Two-electron density-matrix bounds for HNS⁻ with S–N–H at 75°, (5e, 5o)

The model geometry is Cs, with these bond lengths in Å: N–S 1.69; N–H 1.04. Angle: H–N–S 104°. From there the angle S–N–H is set to 75°. H is the Coulomb Hamiltonian of 5 electrons in the 5 natural orbitals of a ²A″ CASSCF/cc-pVDZ solution, with 10 inner orbitals (8 a′, 2 a″) kept full. This finite model is defined by its integrals in double precision, and its lower bounds say nothing about the continuum.

Orbitals (Cs labels; main atomic weights):
1 (a′): σ(N–S, N–H); N 2p 54%, H 1s 22%
2 (a′): σ(N–S, N–H); N 2p 60%, S 3p 26%
3 (a″): π*(N–S); N 2p 80%, S 3p 18%
4 (a′): σ*(N–S); N 2p 35%, S 3p 33%
5 (a′): σ*(N–S, N–H); H 1s 37%, N 2p 27%, N 2s 14%

The determinant Φ with occupations |22100⟩ and unpaired spins up lies at −452.4708 hartree. E is H's lowest doublet eigenvalue, in millihartree (mEh) from there, and −E will be called the correlation energy. How closely does each positivity condition bound E, and what does it forbid?

Energy bounds are rounded outwards (lower ones down, upper ones up). The gaps and percentages that follow come from the printed numbers, and are rounded down where marked ≥.

⟨H⟩ is linear in the one- and two-electron density matrices (the moments), so its minimum under conditions that every state obeys is a lower bound, here certified in interval arithmetic. The minimizing moments are called the optimum. With annihilators a, occupations n = a†a and their total N, ⟨B†B⟩ ≥ 0 for any linear combination B of monomials aa (D), a†a† (Q) or a†a (G). For aaa (T1) or a†aa (T2), the three-electron terms cancel in ⟨B†B + BB†⟩ ≥ 0. With S_z = S = 1/2, the sum rules are ⟨X(N↑ − 3)⟩ = ⟨X(N↓ − 2)⟩ = ⟨XS₊⟩ = 0 for X = 1 or a†a. They fix 3 ↑↑, 6 ↑↓ and 1 ↓↓ electron pairs, and 1, 6 and 3 hole pairs. The 273 distinct moments fill blocks of these sizes.
operators | A′ | A″
D, Q, ΔS_z = 0 | 17 | 8
D, Q, ΔS_z = ±1 | 6 | 4
G, ΔS_z = 0 | 34 | 16
G, ΔS_z = ±1 | 17 | 8
T1, ΔS_z = ±1/2 | 28 | 22
T1, ΔS_z = ±3/2 | 4 | 6
T2, ΔS_z = ±1/2 | 104 | 71
T2, ΔS_z = ±3/2 | 28 | 22

H couples Φ by V = 201 mEh to a function with occupations |11111⟩ that lies Δ = 1848 above it, so those two alone reach about Δ/2 − √(V² + Δ²/4) = −22. Full CI (35 ²A″ functions) gives a state Ψ with the leading weights |22100⟩ 0.971, |11111⟩ 0.010, |20120⟩ 0.0087, |02102⟩ 0.0060, |21110⟩ 0.0013, |12101⟩ 0.0012 and occupations 1.975, 1.969, 1.000, 0.031, 0.026. Ψ proves E ≤ −49.7614 and is numerically exact, so a lower bound's gap to that is its own slack. Among cheaper upper bounds, CISD (26 functions) gives −48.94 and CISDT (34 functions) gives −49.06, with excitations counted by orbital occupations.

In the ladder, Pauli caps each spin orbital at one electron. An eigenvalue is the least value of a condition's mean square over B with coefficients of norm 1, and the last column has those below −10⁻⁵ of the next two conditions, at each optimum.
conditions | E ≥ | gap | gap over −E | seconds | eigenvalues
D | −879 | 829.2386 | 1666% | 0.05 | Q −1.4, G −3.7
D+Pauli | −466 | 416.2386 | 836% | 0.04 | Q −0.92, G −2.1
DQ | −146.0 | 96.2386 | 193% | 0.06 | G −0.26, T1 −0.11
DG | −52.27 | 2.5086 | 5.0% | 0.1 | Q −0.010, T1 −0.0099
DQG | −51.179 | 1.4176 | 2.8% | 0.1 | T1 −0.0025, T2 −0.0043
DQG+T1 | −50.094 | 0.3326 | 0.67% | 0.2 | T2 −0.00028
DQG+T2 | −49.8402 | 0.0788 | 0.16% | 0.9 | –
DQG+T1+T2 | −49.8395 | 0.0781 | 0.16% | 1.1 | –

D alone lets orbital 1 [σ(N–S, N–H)] hold 2.39 electrons, and Pauli closes 50% of the D gap.

The D+Pauli optimum violates Q, for example on orbitals 1, 2 [σ(N–S, N–H)]. Take B₁ = a†₂↑a†₂↓ and B₂ = a†₁↑a†₁↓.
rounded mean of | Ψ | D+Pauli
B₁†B₁ = (1−n₂↑)(1−n₂↓) = 1 − n₂↑ − n₂↓ + n₂↑n₂↓ | 0.010 | 0.360
B₂†B₂ = (1−n₁↑)(1−n₁↓) = 1 − n₁↑ − n₁↓ + n₁↑n₁↓ | 0.007 | 0.286
B₁†B₂ = a₂↓a₂↑a†₁↑a†₁↓ = a†₁↑a†₁↓a₂↓a₂↑ | 0.004 | −1.244
In the last column the cross term's size exceeds the Cauchy–Schwarz limit √(0.360×0.286) = 0.321. For B = B₁ + B₂, ⟨B†B⟩ = 0.360 + 0.286 − 2×1.244 = −1.842, against 0.025 in Ψ. In all, Q closes 77% of the D+Pauli gap. Imposing this 2×2 block alone gives E ≥ −363, or 32% of the gain from Q. All of Q on these 2 orbitals gives E ≥ −287, or 56% of that gain.

The DQ optimum violates G, for example on orbital 3 [π*(N–S)]. For B = a†₃↑a₃↓, B†B = (1−n₃↑)n₃↓ = n₃↓ − n₃↑n₃↓ has the mean 0.002 in Ψ, but −0.021 in that optimum. In all, G closes 99% of the DQ gap. Imposing this inequality alone gives E ≥ −144.8, or 1.3% of the gain from G.

The DG optimum violates Q, for example on orbitals 2 [σ(N–S, N–H)] and 4 [σ*(N–S)]. Take B₁ = a†₄↑a†₄↓ and B₂ = a†₂↑a†₂↓.
rounded mean of | Ψ | DG
B₁†B₁ = (1−n₄↑)(1−n₄↓) = 1 − n₄↑ − n₄↓ + n₄↑n₄↓ | 0.9790 | 0.9802
B₂†B₂ = (1−n₂↑)(1−n₂↓) = 1 − n₂↑ − n₂↓ + n₂↑n₂↓ | 0.0097 | 0.0093
B₁†B₂ = a₄↓a₄↑a†₂↑a†₂↓ = a†₂↑a†₂↓a₄↓a₄↑ | −0.0933 | −0.1058
In the last column the cross term's size exceeds the Cauchy–Schwarz limit √(0.9802×0.0093) = 0.0955. For B = B₁ + 8B₂, ⟨B†B⟩ = 0.9802 + 64×0.0093 − 16×0.1058 = −0.1174, against 0.1070 in Ψ. In all, Q closes 43% of the DG gap. Imposing this 2×2 block alone gives E ≥ −52.17, or 9.2% of the gain from Q. All of Q on these 2 orbitals gives E ≥ −52.16, or 10% of that gain.

The DQG optimum violates T1, for example on orbitals 1, 2 [σ(N–S, N–H)], 4 [σ*(N–S)] and 5 [σ*(N–S, N–H)]. Take B₁ = a₄↓a₂↑a₁↑ and B₂ = a₅↑a₁↓a₁↑ (braces are anticommutators).
rounded mean of | Ψ | DQG
{B₁†, B₁} = n₁↑n₂↑n₄↓ + (1−n₁↑)(1−n₂↑)(1−n₄↓) = 1 − n₁↑ − n₂↑ − n₄↓ + n₁↑n₂↑ + n₁↑n₄↓ + n₂↑n₄↓ | 0.0019 | 0.0015
{B₂†, B₂} = n₁↑n₁↓n₅↑ + (1−n₁↑)(1−n₁↓)(1−n₅↑) | 0.0011 | −0.0004
{B₁†, B₂} = [n₁↑ + (1−n₁↑)]a†₂↑a†₄↓a₅↑a₁↓ = a†₂↑a†₄↓a₅↑a₁↓ | −0.0013 | −0.0025
The last column's −0.0004 for B₂ is already impossible, and the cross term makes it worse. For B = B₁ + B₂, ⟨B†B + BB†⟩ = 0.0015 − 0.0004 − 2×0.0025 = −0.0039, against 0.0004 in Ψ. In all, T1 closes 77% of the DQG gap. Imposing this 2×2 block alone gives E ≥ −51.077, or 9.4% of the gain from T1. All of T1 on these 4 orbitals gives E ≥ −50.116, or 98% of that gain.

The DQG optimum violates T2, for example on orbitals 1, 2 [σ(N–S, N–H)], 4 [σ*(N–S)] and 5 [σ*(N–S, N–H)]. Take B₁ = a†₅↓a₅↑a₄↑ and B₂ = a†₂↓a₅↑a₁↑.
rounded mean of | Ψ | DQG
{B₁†, B₁} = n₄↑n₅↑(1−n₅↓) + (1−n₄↑)(1−n₅↑)n₅↓ = n₅↓ + n₄↑n₅↑ − n₄↑n₅↓ − n₅↑n₅↓ | 0.0019 | 0.0021
{B₂†, B₂} = n₁↑(1−n₂↓)n₅↑ + (1−n₁↑)n₂↓(1−n₅↑) | 0.0011 | 0.0000
{B₁†, B₂} = [n₅↑ + (1−n₅↑)]a†₂↓a†₄↑a₅↓a₁↑ = a†₂↓a†₄↑a₅↓a₁↑ | −0.0013 | −0.0026
In the last column B₂ has a mean square of about zero, which by Cauchy–Schwarz leaves no room for such a cross term. For B = B₁ + B₂, ⟨B†B + BB†⟩ = 0.0021 + 0.0000 − 2×0.0026 = −0.0031, against 0.0004 in Ψ. In all, T2 closes 94% of the DQG gap. Imposing this 2×2 block alone gives E ≥ −51.130, or 3.7% of the gain from T2. All of T2 on these 4 orbitals gives E ≥ −49.9395, or 93% of that gain.

The DQG+T1 optimum violates T2, for example on orbitals 1, 2 [σ(N–S, N–H)], 3 [π*(N–S)], 4 [σ*(N–S)] and 5 [σ*(N–S, N–H)]. Take B₁ = a†₃↑a₅↓a₃↓, B₂ = a†₄↑a₄↓a₁↓, B₃ = a†₅↑a₅↓a₁↓ and B₄ = a†₂↑a₂↓a₁↓, with {B₁†, B₂} = {B₁†, B₄} = 0.
rounded mean of | Ψ | DQG+T1
{B₁†, B₁} = (1−n₃↑)n₃↓n₅↓ + n₃↑(1−n₃↓)(1−n₅↓) = n₃↑ − n₃↑n₃↓ − n₃↑n₅↓ + n₃↓n₅↓ | 0.985943 | 0.985674
{B₂†, B₂} = n₁↓(1−n₄↑)n₄↓ + (1−n₁↓)n₄↑(1−n₄↓) | 0.007013 | 0.007191
{B₃†, B₃} = n₁↓(1−n₅↑)n₅↓ + (1−n₁↓)n₅↑(1−n₅↓) | 0.002526 | 0.002526
{B₄†, B₄} = n₁↓(1−n₂↑)n₂↓ + (1−n₁↓)n₂↑(1−n₂↓) | 0.001929 | 0.002100
{B₁†, B₃} = −[n₅↓ + (1−n₅↓)]a†₃↓a†₅↑a₃↑a₁↓ = −a†₃↓a†₅↑a₃↑a₁↓ | 0.028211 | 0.028522
{B₂†, B₃} = [n₁↓ + (1−n₁↓)]a†₄↓a†₅↑a₅↓a₄↑ = a†₄↓a†₅↑a₅↓a₄↑ | −0.003411 | −0.003465
{B₂†, B₄} = [n₁↓ + (1−n₁↓)]a†₂↑a†₄↓a₄↑a₂↓ = a†₂↑a†₄↓a₄↑a₂↓ | −0.003168 | −0.003349
{B₃†, B₄} = [n₁↓ + (1−n₁↓)]a†₂↑a†₅↓a₅↑a₂↓ = a†₂↑a†₅↓a₅↑a₂↓ | 0.001694 | 0.001768
For B = B₁ − 12B₂ − 33B₃ + 9B₄, the last column gives ⟨B†B + BB†⟩ = 0.985674 + 144×0.007191 + 1089×0.002526 + 81×0.002100 − 66×0.028522 − 792×0.003465 + 216×0.003349 − 594×0.001768 = −0.011448, against 0.017492 in Ψ. In all, T2 closes 77% of the DQG+T1 gap. Imposing this 4×4 block alone gains next to nothing.

The optima's moments, here and above, are uncertified. In this selection, n with no arrow counts both spins, and S is an orbital's spin.
rounded mean of | Ψ | DQG+T1+T2 | DQG+T1 | DQG | DQ
n₁ | 1.975 | 1.975 | 1.974 | 1.973 | 1.917
n₂ | 1.969 | 1.969 | 1.968 | 1.967 | 1.917
n₃ | 1.000 | 1.000 | 1.000 | 1.000 | 1.000
n₄ | 0.031 | 0.031 | 0.031 | 0.033 | 0.083
n₅ | 0.026 | 0.026 | 0.026 | 0.027 | 0.083
a†₄↑a†₄↓a₂↓a₂↑ | −0.093 | −0.093 | −0.094 | −0.096 | −0.205
a†₅↑a†₅↓a₁↓a₁↑ | −0.078 | −0.078 | −0.079 | −0.082 | −0.204
a†₅↑a†₅↓a₂↓a₂↑ | −0.026 | −0.025 | −0.025 | −0.029 | −0.014
S₁·S₂ | −0.005 | −0.006 | −0.005 | −0.005 | −0.002
S₄·S₅ | −0.005 | −0.005 | −0.005 | −0.004 | −0.002

So −49.8395 ≤ E ≤ −49.7614. CISD provably holds at least 48.94/51.179 ≥ 95.6% of the correlation energy by DQG, and 48.94/49.8395 ≥ 98.1% by DQG+T1+T2.